Testing a 2-RDM bound against second-order perturbation theory: one C=O bond and one O–O σ bond of the cation [CH2+]OO with its C–O2 bond stretched to 1.40 Å

The cation CH₃O₂⁺ (SMILES [CH2+]OO, with its heavy atoms numbered from the left), with its C–O2 bond stretched from 1.23 to 1.40 Å. Bond lengths in Å: O2–O3 1.37. We keep 6 electrons in 6 localized RHF/6-31G* orbitals, and freeze the other 18. Filled in the mean field: 1 = σ(O2–O3), 2 = σ(C–O2), 3 = π(C–O2). Empty: 4 = π*(C–O2), 5 = σ*(C–O2), 6 = σ*(O2–O3).

H = Σ h_pq E_pq + ½ Σ (pq|rs)(E_pq E_rs − δ_qr E_ps), where E_pq = a_p†a_q + b_p†b_q, and a and b annihilate up and down electrons. Our bounds are for this finite model, defined by these rounded integrals, with h_pq = h_qp, (pq|rs) = (qp|rs) = (rs|pq) and all others zero. Repulsion integrals under 10 were replaced by their mean field. All energies are in millihartree.
h11 = −4193, h22 = −4484, h33 = −3837, h44 = −2672, h55 = −3039, h66 = −3093, h12 = −265, h15 = 10, h16 = −625, h25 = 607, h26 = −51, h34 = 522, h56 = 33
(11|11) = 804, (11|22) = 536, (11|33) = 562, (11|44) = 352, (11|55) = 464, (11|66) = 734, (22|22) = 852, (22|33) = 643, (22|44) = 506, (22|55) = 708, (22|66) = 493, (33|33) = 671, (33|44) = 446, (33|55) = 560, (33|66) = 516, (44|44) = 550, (44|55) = 527, (44|66) = 330, (55|55) = 667, (55|66) = 432, (66|66) = 745
(12|12) = 33, (13|13) = 32, (15|15) = 21, (16|16) = 220, (23|23) = 70, (24|24) = 19, (25|25) = 178, (26|26) = 25, (34|34) = 111, (35|35) = 29, (36|36) = 21, (45|45) = 37, (56|56) = 19
(11|12) = 52, (11|15) = 17, (11|16) = 44, (11|25) = −134, (11|26) = 40, (11|34) = −131, (22|12) = 16, (22|15) = −26, (22|16) = 156, (22|25) = −107, (22|34) = −69, (33|12) = 21, (33|16) = 159, (33|25) = −133, (33|34) = −137, (33|56) = 21, (44|15) = −22, (44|16) = 71, (44|25) = 45, (44|34) = 46, (55|15) = −20, (55|16) = 129, (55|25) = −35, (55|34) = −24, (55|56) = 13, (66|12) = 34, (66|15) = 21, (66|16) = −22, (66|25) = −125, (66|26) = 29, (66|34) = −119, (66|56) = 11
(12|15) = −14, (12|16) = 15, (12|25) = −24, (12|26) = 26, (12|34) = −16, (12|56) = −16, (13|14) = −15, (13|23) = 19, (13|36) = 24, (13|46) = −14, (14|23) = −13, (14|36) = −12, (15|25) = −18, (15|26) = −13, (15|34) = −18, (15|56) = 17, (16|25) = −69, (16|34) = −58, (16|56) = 16, (23|35) = −21, (23|36) = 12, (23|45) = 36, (24|35) = 21, (24|45) = 13, (25|34) = 109, (25|56) = −14, (26|56) = −17, (34|56) = −13, (36|46) = −11

To see why a bound on the energy E of the lowest singlet is loose, we weaken the correlation. Let F = Σ ε_p n_p, where ε is the diagonal of the Fock matrix, and replace H by F + λ(H − F). Does the bound get the energy right to second order in λ, and which conditions make it do so? The variational 2-RDM (two-electron reduced density matrix) lower bound, or bootstrap, is a semidefinite program. Its unknowns are the one- and two-body moments (expectation values), and it minimizes ⟨H⟩ under conditions that the true state meets. The moments that it finds, the minimizer, need not be those of any state. They can be taken real, and averaged over spin rotations and the changes of orbitals' signs that leave H unchanged. We start with the sum rules ⟨N⟩ = 6, ⟨E_pq N⟩ = 6⟨E_pq⟩ and ⟨S²⟩ = 0, and with ⟨O†O⟩ ≥ 0 for every O that removes two electrons (the P condition), adds two (Q) or moves one (G). At each step we try further conditions, shortlist them by their results, and from that list keep the cheapest that gains at least three quarters as much as the best, as λ → 0 when we aim at weak coupling and otherwise at λ = 1. But if we aim at weak coupling and some get the second order right, we keep the cheapest of those.

For orbital 1, say, α1 = a1†a1, β1 = b1†b1, α1′ = 1 − α1, n1 = E11, m1 = 2 − n1, S1 is its spin, and z1, s1 and d1 project on zero, single and double occupation. A configuration lists the number of electrons in each orbital. The upper bound comes from a trial state, here the lowest singlet eigenvector, at −16095.767. Its main configurations, with their weights rounded down, are 222000 93.2%, 220200 1.5%, 221100 1.3%, 211110 1.2%, 022002 1.2%, 202020 0.47%. Numbers are computed in floating point unless they are called proved. Proved bounds are rounded outwards. Unproved energies and gains can be off by 1 in their last digit, as we round them so that they add up. Working uses the printed numbers, an expectation value given without working uses the unrounded moments, and a 0 may be a small number rounded.

The ε_p = h_pp + Σ_i [2(pp|ii) − (pi|pi)], summed over filled i, are −1258, −1377, −858, −194, 197 and 127. The mean-field determinant has ⟨H⟩ = −16007.
Second-order perturbation theory lowers the energy by λ² times the sum over excitations of a squared matrix element divided by the rise in F. That is 4(21² − 21·109 + 109²)/2238 ≈ 17.93 for 23→45, 220²/2770 ≈ 17.47 for 11→66, 178²/3148 ≈ 10.06 for 22→55, 111²/1328 ≈ 9.28 for 33→44, 4(12² − (−12)·(−58) + 58²)/2049 ≈ 5.49 for 13→46, 4(13² − (−13)·(−69) + 69²)/2959 ≈ 5.45 for 12→56, 4·18²/2119 ≈ 0.61 for 13→45, 29²/2110 ≈ 0.40 for 33→55 and 0.96 for the rest, which add up to 67.65.

At λ = 1, ½ and ¼, the lowest singlet's energy less the determinant's, divided by λ², is −88.767, −74.558 and −70.463. The gaps that P, Q and G leave, divided by λ², are 5.105, 2.750 and 2.209. Their limit as λ → 0 comes from another semidefinite program, for the first- and second-order changes in the moments, and is 1.975. It isn't zero, so P, Q and G get even the second-order energy wrong.

Step 1. We aim at weak coupling, and look at λ = ¼, with the lowest eigenvector there as the trial state. We show a few of the moments, rounded, in units of 10⁻⁵. We mostly pick ones that differ a lot from the trial state's, or that a test below depends on.
moment | meaning | trial state | minimizer
d6 | σ*(O2–O3) doubly occupied | 47 | 53
m1n5 | holes in σ(O2–O3) times electrons in σ*(C–O2) | 16 | 67
n5n6 | electrons in σ*(C–O2) times electrons in σ*(O2–O3) | 11 | 74
S3·S6 | spin correlation of π(C–O2) and σ*(O2–O3) | 3 | 11
S4·S6 | spin correlation of π*(C–O2) and σ*(O2–O3) | −4 | −9
E61² | a pair from σ(O2–O3) to σ*(O2–O3) | −4289 | −4454
E52E43 | electrons from σ(C–O2) to σ*(C–O2) and from π(C–O2) to π*(C–O2) | −4500 | −4584
Against the trial state, the minimizer changes the terms of H that move no electrons by +0.149. Among the others, it saves most on moving a pair from σ(O2–O3) to σ*(O2–O3) (−0.091), then two electrons from σ(C–O2) and π(C–O2) to π*(C–O2) and σ*(C–O2) (−0.045), then two electrons from σ(O2–O3) and π(C–O2) to π*(C–O2) and σ*(C–O2) (−0.040).
With K = n4 + n5 + n6 electrons excited, ⟨K(K − 1)⟩/⟨K⟩ would be 1 for double excitations alone. It is 1.00 in the trial state and 1.44 in the minimizer, whose excitations come in larger bunches.

To leading order, a double excitation's probability is the square of its amplitude, the moment that moves two electrons from given filled to given empty spin orbitals. So the sum of those squares, divided by half the number of excited electrons, should be at most 1 to that order. It is 0.991 in the trial state and 1.050 in the minimizer, which gets more amplitude than it pays for in excited electrons.

To find the numbered tests, we scan thousands of simple inequalities at the minimizer, and pick a few that it breaks, favouring short ones with a large estimated gain.

(1) W = 8 S1·S6 + 3 S4·S6 vanishes unless σ*(O2–O3) has an unpaired electron. If only orbital 1 has one too, W ≥ −6, and if only 4 has, W ≥ −9/4. If both have, W is 11/4 in the quartet and −25/4 or ¾ in the doublets. So W ≥ −(25/4) s6.
⟨(25/4) s6 + 8 S1·S6 + 3 S4·S6⟩ = (25/4)(21) + 8(−16) + 3(−9) = −23.75, which is impossible. The trial state gives 7.6. Mixing in 23.75/31.35 ≈ 76% of the trial state would repair it, so alone it can close at most that much of the gap.

(2) The spin of π(C–O2) can couple to σ*(O2–O3) only while that holds one electron, and S3·S6 is −¾ in a singlet and ¼ in a triplet. So S3·S6 ≤ ¼ s6.
⟨¼ s6 − S3·S6⟩ = ¼(21) − 11 = −5.75, which is impossible. The trial state gives 4.1.

Erdahl's T1 condition is ⟨O†O + OO†⟩ ≥ 0 for any sum O of products of three annihilators. The three-body terms cancel. T2 is like T1, but for products of a creator followed by two annihilators. T2′ extends T2 by letting each of its two squares add its own single annihilators, on any of the same orbitals, to O. Braces limit O to some orbitals. Three sets in braces give the orbitals for each of O's three factors. Doublet or quartet limits O to that spin. We can ask that a few orbitals have a positive reduced density matrix, with only the electron numbers and spins that the other orbitals can complete. Its higher moments are new unknowns, shared with any other condition on those orbitals.
A condition's cost is its number of Lagrange multipliers: one for an equation or inequality, and r(r + 1)/2 for each spin block with r rows, which makes 2034 for P, Q and G.
Several candidates are chosen in advance, with each factor on all the filled or all the empty orbitals. They include two blocks of T2′ that we already expect, together, to get the second order right. To search for good orbitals for another condition, we estimate the gains of many choices at the λ that we look at, solve with up to three of the most promising, and list the best at that λ. Other candidates may just take the orbitals of a numbered test. In all we solve with 20 conditions, and list 13.
condition | cost | gap/λ² at 1 | at ½ | at ¼ | as λ → 0
(1) alone | 1 | 5.093 | 2.634 | 2.075 | 1.843
density matrix of {3,6} | 15 | 5.102 | 2.718 | 2.170 | 1.955
quartet T1 | 210 | 4.669 | 2.445 | 1.977 | 1.838
quartet T2 on {1,2,5,6} | 300 | 4.384 | 1.854 | 1.313 | 1.060
T1 on {1,5,6}{1,5,6}{3,4,6} | 328 | 4.072 | 1.906 | 1.498 | 1.360
T2′ on {1,6}†{1,6}{3,4} | 336 | 4.262 | 2.044 | 1.572 | 1.381
T2 on {3,4,6}†{1,3}{4,6} | 378 | 4.395 | 2.091 | 1.603 | 1.409
T1 on {1,2,3}{1,2,3}{4,5,6} | 423 | 3.868 | 1.452 | 0.945 | 0.747
T2 on {4,5,6}†{1,2,3}{1,2,3} | 423 | 5.105 | 2.750 | 2.209 | 1.975
T2′ on {1,2,3}†{4,5,6}{4,5,6} | 825 | 4.516 | 1.943 | 1.105 | 0.525
T2′ on {4,5,6}†{1,2,3}{1,2,3} | 825 | 4.482 | 1.594 | 0.895 | 0.474
T2′ on {1,2,3}†{4,5,6}{4,5,6} plus T2′ on {4,5,6}†{1,2,3}{1,2,3} | 1650 | 4.280 | 1.416 | 0.633 | 0.000
T2 on {1,2,3}†{1,2,3}{4,5,6} | 1863 | 4.134 | 1.673 | 1.134 | 0.901
The cheapest that gets the second order right, to these digits, is T2′ on {1,2,3}†{4,5,6}{4,5,6} plus T2′ on {4,5,6}†{1,2,3}{1,2,3}. We keep T2′ on {1,2,3}†{4,5,6}{4,5,6} plus T2′ on {4,5,6}†{1,2,3}{1,2,3}.

Step 2. We aim at full strength, and look at λ = 1. The unit is now 10⁻⁴.
moment | meaning | trial state | minimizer
m3n4 | holes in π(C–O2) times electrons in π*(C–O2) | 982 | 1137
m3n6 | holes in π(C–O2) times electrons in σ*(O2–O3) | 57 | 166
n5n6 | electrons in σ*(C–O2) times electrons in σ*(O2–O3) | 26 | 125
E42E53 | electrons from σ(C–O2) to π*(C–O2) and from π(C–O2) to σ*(C–O2) | 398 | 298
E63E14 | electrons from π(C–O2) to σ*(O2–O3) and from π*(C–O2) to σ(O2–O3) | −1 | 32
Against the trial state, the minimizer changes the terms of H that move no electrons by +9.16. Among the others, it saves most on moving two electrons from σ(C–O2) and π(C–O2) to π*(C–O2) and σ*(C–O2) (−2.30), then a pair from σ(C–O2) to σ*(C–O2) (−2.00), then an electron from π(C–O2) to π*(C–O2) (−1.83).
⟨K(K − 1)⟩/⟨K⟩ is 1.21, against 0.96 in the trial state.

(3) This tests the amplitude for moving two electrons from π(C–O2) and π*(C–O2) to σ(O2–O3) and σ*(O2–O3) with the T1 operators u = a3a4b4, v = b1a4a6 and w = b2a4a5, writing (u,v) for ⟨u†v + vu†⟩.
(u,u) = ⟨α3α4β4 + α3′α4′β4′⟩ = ⟨α3′ − α3′α4 − α3′β4 + α4β4⟩ = 373 − 355 − 213 + 196 = 1
(v,v) = ⟨β1α4α6 + β1′α4′α6′⟩ = ⟨β1′ − β1′α4 − β1′α6 + α4α6⟩ = 174 − 29 − 152 + 23 = 16
(w,w) = ⟨β2α4α5 + β2′α4′α5′⟩ = ⟨β2′ − β2′α4 − β2′α5 + α4α5⟩ = 140 − 54 − 67 + 24 = 43
(u,v) = ⟨−a6†b1†b4a3⟩ = −15
(u,w) = ⟨−a5†b2†b4a3⟩ = 12
(v,w) = ⟨a6†b1†b2a5⟩ = 18
For O = 4u + 3v − 2w, (O,O) = 16(1) + 9(16) + 4(43) + 24(−15) − 16(12) − 12(18) = −436, which is impossible. The trial state gives 169.

We solve with 9 conditions, and list 5.
condition | cost | gap/λ² at 1 | at ½ | at ¼ | as λ → 0
density matrix of {1,5,6} | 105 | 3.835 | 1.245 | 0.557 | 0.000
T1 on {4}{1,2,3}{4,5,6} | 141 | 4.060 | 1.338 | 0.604 | 0.000
T1 on {1,2,3}{4,5,6}{4,5,6} | 423 | 3.377 | 0.943 | 0.376 | 0.000
T2 on {1,4,6} | 423 | 4.144 | 1.367 | 0.614 | 0.000
T2 on {1,2,3}†{1,2,3}{4,5,6} | 1863 | 3.763 | 1.093 | 0.435 | 0.000
We keep T1 on {1,2,3}{4,5,6}{4,5,6}.

Step 3. We aim at full strength, and look at λ = 1.
moment | meaning | trial state | minimizer
m3 | holes in π(C–O2) | 655 | 735
n4 | electrons in π*(C–O2) | 646 | 719
z2 | σ(C–O2) empty | 52 | 62
S2·S3 | spin correlation of σ(C–O2) and π(C–O2) | −41 | −50
E52E43 | electrons from σ(C–O2) to σ*(C–O2) and from π(C–O2) to π*(C–O2) | −2049 | −2135
Against the trial state, the minimizer changes the terms of H that move no electrons by +8.23. Among the others, it saves most on moving two electrons from σ(C–O2) and π(C–O2) to π*(C–O2) and σ*(C–O2) (−2.13), then an electron from π(C–O2) to π*(C–O2) (−1.75), then a pair from σ(C–O2) to σ*(C–O2) (−1.47).
⟨K(K − 1)⟩/⟨K⟩ is 1.13, against 0.96 in the trial state.

(4) W = 8 S2·S5 + 5 S2·S3 vanishes unless σ(C–O2) has an unpaired electron. If only orbital 5 has one too, W ≥ −6, and if only 3 has, W ≥ −15/4. If both have, W is 13/4 in the quartet and −27/4 or ¼ in the doublets. So W ≥ −(27/4) s2.
⟨(27/4) s2 + 8 S2·S5 + 5 S2·S3⟩ = (27/4)(153) + 8(−102) + 5(−50) ≈ −33, which is impossible. The trial state gives 65. So alone it can close at most 33/98 ≈ 34% of the gap.

(5) This tests the amplitude for moving two electrons from σ(C–O2) and π*(C–O2) to π(C–O2) and σ*(C–O2) with the T2 operators u = b2†a2a5, v = b3†a2a4 and w = b3†a2a3.
(u,u) = ⟨α2β2′α5 + α2′β2α5′⟩ = ⟨α2′ − α2′β2′ − α2′α5 + β2′α5⟩ = 139 − 62 − 133 + 64 = 8
(v,v) = ⟨α2β3′α4 + α2′β3α4′⟩ = ⟨α2′ − α2′β3′ − α2′α4 + β3′α4⟩ = 139 − 63 − 31 + 205 = 250
(w,w) = ⟨α2α3β3′ + α2′α3′β3⟩ = ⟨β3′ + α2′α3′ − α2′β3′ − α3′β3′⟩ = 368 + 30 − 63 − 205 = 130
(u,v) = ⟨−a5†b3†b2a4⟩ = 51
(u,w) = ⟨−a5†b3†b2a3⟩ = −19
(v,w) = ⟨−a4†a3α2′ + a4†a3β3′⟩ = −(−12) + (−153) = −141
For O = 7u − 2v − w, (O,O) = 49(8) + 4(250) + 130 − 28(51) − 14(−19) + 4(−141) = −204, which is impossible. The trial state gives 217.

We solve with 10 conditions, and list 6.
condition | cost | gap/λ² at 1 | at ½ | at ¼ | as λ → 0
(4) alone | 1 | 3.360 | 0.943 | 0.376 | 0.000
T2 on {2,3}†{2}{3,4,5} | 99 | 3.341 | 0.943 | 0.376 | 0.000
density matrices of {1,2,6}, {1,4,6}, {1,5,6} and {2,3,5} | 420 | 2.958 | 0.780 | 0.309 | 0.000
T1 on {1,2,3}{1,2,3}{4,5,6} | 423 | 3.266 | 0.921 | 0.366 | 0.000
T1 on {1,2,3,5,6} | 875 | 2.607 | 0.669 | 0.257 | 0.000
T1 on {1,2,6}{1,3,5}{4,5,6} | 1099 | 2.491 | 0.697 | 0.298 | 0.000
We keep T1 on {1,2,3,5,6}.

Step 4. We aim at full strength, and look at λ = 1. The unit is now 10⁻⁵.
moment | meaning | trial state | minimizer
m3 | holes in π(C–O2) | 6549 | 7197
n4 | electrons in π*(C–O2) | 6465 | 7105
m1n6 | holes in σ(O2–O3) times electrons in σ*(O2–O3) | 5762 | 5979
m3n6 | holes in π(C–O2) times electrons in σ*(O2–O3) | 575 | 1158
E52E43 | electrons from σ(C–O2) to σ*(C–O2) and from π(C–O2) to π*(C–O2) | −20494 | −21184
Against the trial state, the minimizer changes the terms of H that move no electrons by +6.40. Among the others, it saves most on moving two electrons from σ(C–O2) and π(C–O2) to π*(C–O2) and σ*(C–O2) (−1.57), then an electron from π(C–O2) to π*(C–O2) (−1.57), then a pair from σ(C–O2) to σ*(C–O2) (−1.51).

(6) This tests the amplitude for moving two electrons from σ(O2–O3) and π*(C–O2) to π(C–O2) and σ*(O2–O3) with the T1 operators u = b1a3a6, v = a1b4a6 and w = a1b1a4.
(u,u) = ⟨β1α3α6 + β1′α3′α6′⟩ = ⟨α6 + β1′α3′ − β1′α6 − α3′α6⟩ = 1654 + 304 − 1412 − 272 = 274
(v,v) = ⟨α1β4α6 + α1′β4′α6′⟩ = ⟨α1′ − α1′β4 − α1′α6 + β4α6⟩ = 1694 − 253 − 1578 + 282 = 145
(w,w) = ⟨α1β1α4 + α1′β1′α4′⟩ = ⟨α4 + α1′β1′ − α1′α4 − β1′α4⟩ = 3552 + 1377 − 236 − 253 = 4440
(u,v) = ⟨−a1†b4†b1a3⟩ = 46
(u,w) = ⟨−a3†a6†a4a1⟩ = −1077
(v,w) = ⟨a6†b4†b1a4⟩ = 263
For O = 4u − 2v + w, (O,O) = 16(274) + 4(145) + 4440 − 16(46) + 8(−1077) − 4(263) = −1000, which is impossible. The trial state gives 1368. So alone it can close at most 1000/2368 ≈ 42% of the gap.

We solve with 11 conditions, and list 6.
condition | cost | gap/λ² at 1 | at ½ | at ¼ | as λ → 0
(6) alone | 1 | 2.585 | 0.669 | 0.257 | 0.000
T1 on {1,2,3}{1,2,3}{4,5,6} | 423 | 2.592 | 0.666 | 0.255 | 0.000
density matrix of {1,2,5,6} | 860 | 1.993 | 0.442 | 0.166 | 0.000
quartet T2 on {1,2,3,4,5} | 1275 | 2.219 | 0.581 | 0.232 | 0.000
T2 on {4,5,6}†{1,2,3}{4,5,6} | 1863 | 2.386 | 0.604 | 0.224 | 0.000
T2 on {1,2,3,5,6}†{1,6}{3,4,6} | 1865 | 2.425 | 0.650 | 0.251 | 0.000
We keep the density matrix of {1,2,5,6}.

At λ = 1 the gap is now 1.993, and the error in the second-order energy has gone from 1.975 to 0.000. Leaving out each addition in turn would lose 0.014, 0.402, 0.080 and 0.614 at λ = 1. For comparison, P, Q and G would leave 1.656 with all of T1 at a cost of 2695, or 0.308 with all of T2′ at a cost of 30201.

For the conditions that we kept, the Lagrange multipliers write H as a constant plus terms with nonnegative expectation values (a sum-of-squares certificate, too long to print). Rounding them and the trial state, checking in exact arithmetic and rounding the result outwards proves −16097.760 ≤ E ≤ −16095.767.
Evaluating the certificate in the trial state shows where the remaining gap is, rounded so as to add up: 0.139 in P, 0.124 in Q, 1.349 in G, 0.045 in T2′ on {1,2,3}†{4,5,6}{4,5,6} plus T2′ on {4,5,6}†{1,2,3}{1,2,3}, 0.145 in T1 on {1,2,3}{4,5,6}{4,5,6}, 0.073 in T1 on {1,2,3,5,6} and 0.118 in the density matrix of {1,2,5,6}.